Nucleation of superconductivity at a surface in a reversing magnetic field

The linearized Ginzburg–Landau operator H = −∂²/∂x² + (−i∂/∂y − A(x))² acts in the continuum half-plane, with ∂ψ/∂x = 0 at x = 0. The field B = A′ is 0 for 0 < x < 0.5, −0.5 for 0.5 < x < 2.5 and 1 for x > 2.5, and A(0) = 0. Enclose E, the bottom of the spectrum.

Bounds are rounded outwards (lower ones down, upper ones up), and the least values of G and the parabolas' minima are rounded down. Gaps come from the printed numbers.

Here A = 0, −½x + 0.25 and x − 3.5 in turn. For ψ = e^(iky)f(x), the potential for f is (A − k)², with lowest level E(k).

From above, take f = 63 + 4x − 4x² on 0 < x < 4.5, and 0 elsewhere.
x | ∫f² | ∫f′² | ∫Af² | ∫A²f²
0 to 0.5 | 60803/30 | 8/3 | 0 | 0
0.5 to 2.5 | 103936/15 | 512/3 | −9472/3 | 208384/105
2.5 to 4.5 | 27136/15 | 3584/3 | −4096/5 | 70144/105
The best k is ⟨A⟩ ≈ −0.369398, with energy 0.12708 + 0.24642 − 0.13645, so E ≤ 0.238.

At k = −0.3, for any continuous F, expanding ∫(f′ + Ff)² ≥ 0 bounds E(k) by the least of G = F′ − F² + (A + 0.3)².
x | F | G | least
0 to 0.25 | 0.08x | 0.17 − 0.0064x² | 0.169
0.25 to 0.5 | 0.08x | 0.17 − 0.0064x² | 0.168
0.5 to 0.75 | −0.04 + 0.16x | 0.4609 − 0.5372x + 0.2244x² | 0.184
0.75 to 1 | −0.07 + 0.2x | 0.4976 − 0.522x + 0.21x² | 0.185
1 to 1.25 | −0.07 + 0.2x | 0.4976 − 0.522x + 0.21x² | 0.173
1.25 to 1.5 | −0.07 + 0.2x | 0.4976 − 0.522x + 0.21x² | 0.173
1.5 to 1.75 | −0.07 + 0.2x | 0.4976 − 0.522x + 0.21x² | 0.187
1.75 to 2 | 0.16x | 0.4625 − 0.55x + 0.2244x² | 0.187
2 to 2.25 | 0.16 + 0.08x | 0.3569 − 0.5756x + 0.2436x² | 0.180
2.25 to 2.5 | 0.43 − 0.04x | 0.0776 − 0.5156x + 0.2484x² | 0.175
2.5 to 2.75 | 0.13 + 0.08x | 10.3031 − 6.4208x + 0.9936x² | 0.160
2.75 to 3 | −0.53 + 0.32x | 10.2791 − 6.0608x + 0.8976x² | 0.175
3 to 3.25 | −1.01 + 0.48x | 9.6999 − 5.4304x + 0.7696x² | 0.180
3.25 to 3.5 | −1.27 + 0.56x | 9.1871 − 4.9776x + 0.6864x² | 0.173
above 3.5 | −1.76 + 0.7x | 7.8424 − 3.936x + 0.51x² | 0.248
The boundary term has the right sign, as F(0) = 0 ≥ 0, so E(−0.3) ≥ 0.160, against an uncertified estimate of 0.209.

Outside −3.5 ≤ k ≤ 2.5, |A − k| ≥ 2.5 for 0 ≤ x ≤ 2.5. Any zero of A − k then has 2.5 magnetic lengths of uniform field on each side. Cut out with Neumann ends, that oscillator starts above 0.98|B|, and the potential is higher everywhere else, so E(k) ≥ 0.98. In between, E(k) − k² is a minimum of functions linear in k, so it's concave and lies above its chords. Fine step potentials bound E(k) at each node:
k | E(k) ≥ | parabola below E back to the last node (rounded) | its minimum
−3.5 | 8.689 | – | –
−0.7 | 0.318 | k² + 1.2104k + 0.6753 | 0.318 at −0.7
−0.4 | 0.213 | k² + 0.7500k + 0.3530 | 0.213 at −0.4
−0.3 | 0.208 | k² + 0.6500k + 0.3130 | 0.207 at −0.33
0 | 0.289 | k² + 0.5700k + 0.2890 | 0.207 at −0.29
1.1 | 0.996 | k² − 0.4573k + 0.2890 | 0.236 at 0.23
2.5 | 0.999 | k² − 3.5979k + 3.7436 | 0.507 at 1.80
The weakest stretch, −0.4 to −0.3, gives E ≥ 0.207.

Finite elements at k = −0.321 give E ≤ 0.208236. Adding nodes where the bound is weakest, with each E(k) bounded to five places:
nodes | weakest k | lower | gap/max abs(B) | seconds
2 | 0.14 | −4.6 | 4.8 | 0.5
4 | −0.55 | −0.02 | 0.23 | 0.9
7 | −0.33 | 0.20779 | 4.5e-4 | 1
9 | −0.32 | 0.208206 | 3.0e-5 | 2
With 9 nodes, the parabolas stay above the unrounded upper bound outside [−0.33, −0.3], so any minimizing k lies there.

At k = −0.321, ⟨x⟩ ≈ 1.34, ⟨(A − k)²⟩ ≈ 0.110 and E″ ≈ 1.6, and the regions hold 0.2245, 0.6390 and 0.1365 of the state (uncertified). The band dips at least 0.791 below the bulk Landau level 1.